A particle in a wavy disc with the harmonics 1, 2 and 6

A hard wall follows (ρ cos t, ρ sin t), with ρ = 1 + 0.3 cos t − 0.1 cos 2t − 0.05 cos 6t. Bound the lowest eigenvalue λ of the continuum −∇² inside.

Bounds, including those on the sums u and v, are rounded outwards (lower ones down, upper ones up). Percentages come from the printed bounds.

The area is 1.05125π, so Faber–Krahn gives λ ≥ 5.501. In polar coordinates, these two sums solve −∇²ψ = k²ψ exactly, for k = 2.33 and 2.46:

u = J₀(2.33r) + 0.7 J₁(2.33r) cos θ − 0.21 J₂(2.33r) cos 2θ + 0.02 J₃(2.33r) cos 3θ − 0.04 J₄(2.33r) cos 4θ − 0.14 J₅(2.33r) cos 5θ − 8.8 J₆(2.33r) cos 6θ
v = J₀(2.46r) + 0.97 J₁(2.46r) cos θ − 0.35 J₂(2.46r) cos 2θ + 0.23 J₃(2.46r) cos 3θ − 0.48 J₄(2.46r) cos 4θ + 0.73 J₅(2.46r) cos 5θ − 8.1 J₆(2.46r) cos 6θ

Along the part of the wall that symmetry doesn't repeat, with each term rounded to three decimals and left out if that gives zero:

t | r | u on the wall | v on the wall
0° | 1.150 | −0.133 + 0.313 − 0.098 + 0.005 − 0.004 − 0.004 − 0.054 = 0.025 | −0.197 + 0.388 − 0.168 + 0.064 − 0.053 + 0.024 − 0.067 = −0.009
15° | 1.203 | −0.186 + 0.276 − 0.087 + 0.004 − 0.002 − 0.001 = 0.004 | −0.246 + 0.332 − 0.147 + 0.049 − 0.030 + 0.008 = −0.034
30° | 1.260 | −0.237 + 0.220 − 0.051 + 0.002 + 0.005 + 0.089 = 0.028 | −0.292 + 0.253 − 0.085 + 0.035 − 0.031 + 0.110 = −0.010
45° | 1.212 | −0.195 + 0.199 − 0.004 + 0.004 + 0.003 = 0.007 | −0.254 + 0.237 − 0.050 + 0.062 − 0.022 = −0.027
60° | 1.150 | −0.133 + 0.157 + 0.049 − 0.005 + 0.002 − 0.002 − 0.054 = 0.014 | −0.197 + 0.194 + 0.084 − 0.064 + 0.026 + 0.012 − 0.067 = −0.012
75° | 1.164 | −0.148 + 0.079 + 0.086 − 0.004 − 0.002 − 0.004 = 0.007 | −0.211 + 0.097 + 0.146 − 0.046 − 0.027 + 0.025 = −0.016
90° | 1.150 | −0.133 + 0.098 − 0.004 + 0.054 = 0.015 | −0.197 + 0.168 − 0.053 + 0.067 = −0.015
105° | 1.009 | 0.028 − 0.096 + 0.077 + 0.003 − 0.001 + 0.002 = 0.013 | −0.039 − 0.126 + 0.134 + 0.035 − 0.017 − 0.013 = −0.026
120° | 0.850 | 0.235 − 0.202 + 0.037 + 0.003 + 0.001 − 0.010 = 0.064 | 0.172 − 0.276 + 0.065 + 0.033 + 0.010 − 0.003 − 0.013 = −0.012
135° | 0.788 | 0.319 − 0.288 + 0.001 + 0.001 = 0.033 | 0.260 − 0.398 + 0.019 + 0.015 + 0.003 = −0.101
150° | 0.740 | 0.384 − 0.351 − 0.030 + 0.005 = 0.008 | 0.328 − 0.489 − 0.054 + 0.006 + 0.003 + 0.006 = −0.200
165° | 0.624 | 0.538 − 0.373 − 0.040 − 0.001 = 0.124 | 0.493 − 0.527 − 0.073 − 0.011 − 0.003 = −0.121
180° | 0.550 | 0.630 − 0.363 − 0.038 − 0.001 − 0.001 = 0.227 | 0.592 − 0.517 − 0.069 − 0.011 − 0.004 − 0.001 − 0.001 = −0.011

A fine grid with a bound on the second derivative proves u ≥ 0.0022 and v ≤ −0.0083 on the whole wall. As v(0) = 1, a nodal domain of v lies inside, so λ ≤ 2.46² = 6.0516. If u were negative somewhere inside, that nodal domain would have the level 2.33², and so by Faber–Krahn an area of at least 1.065π. The area 1.05125π is too small. So u is positive, and by Barta λ ≥ 2.33² = 5.4289, which falls short of the first bound. Linear programs for the coefficients, which must leave a margin for the gaps in the grid, give:

highest order | lower | upper | gap/upper | time
0 | 3.64 | none found | – | 0.2 s
1 | 4.37 | 7.22 | 39% | 0.4 s
2 | 5.12 | 6.47 | 21% | 0.4 s
4 | 5.12 | 6.27 | 18% | 0.5 s
7 | 5.47 | 5.97 | 8.4% | 0.7 s
11 | 5.62 | 5.85 | 3.9% | 1.1 s
17 | 5.66 | 5.81 | 2.6% | 1.7 s

The best lower bound, 5.66, beats Faber–Krahn by 2.9%.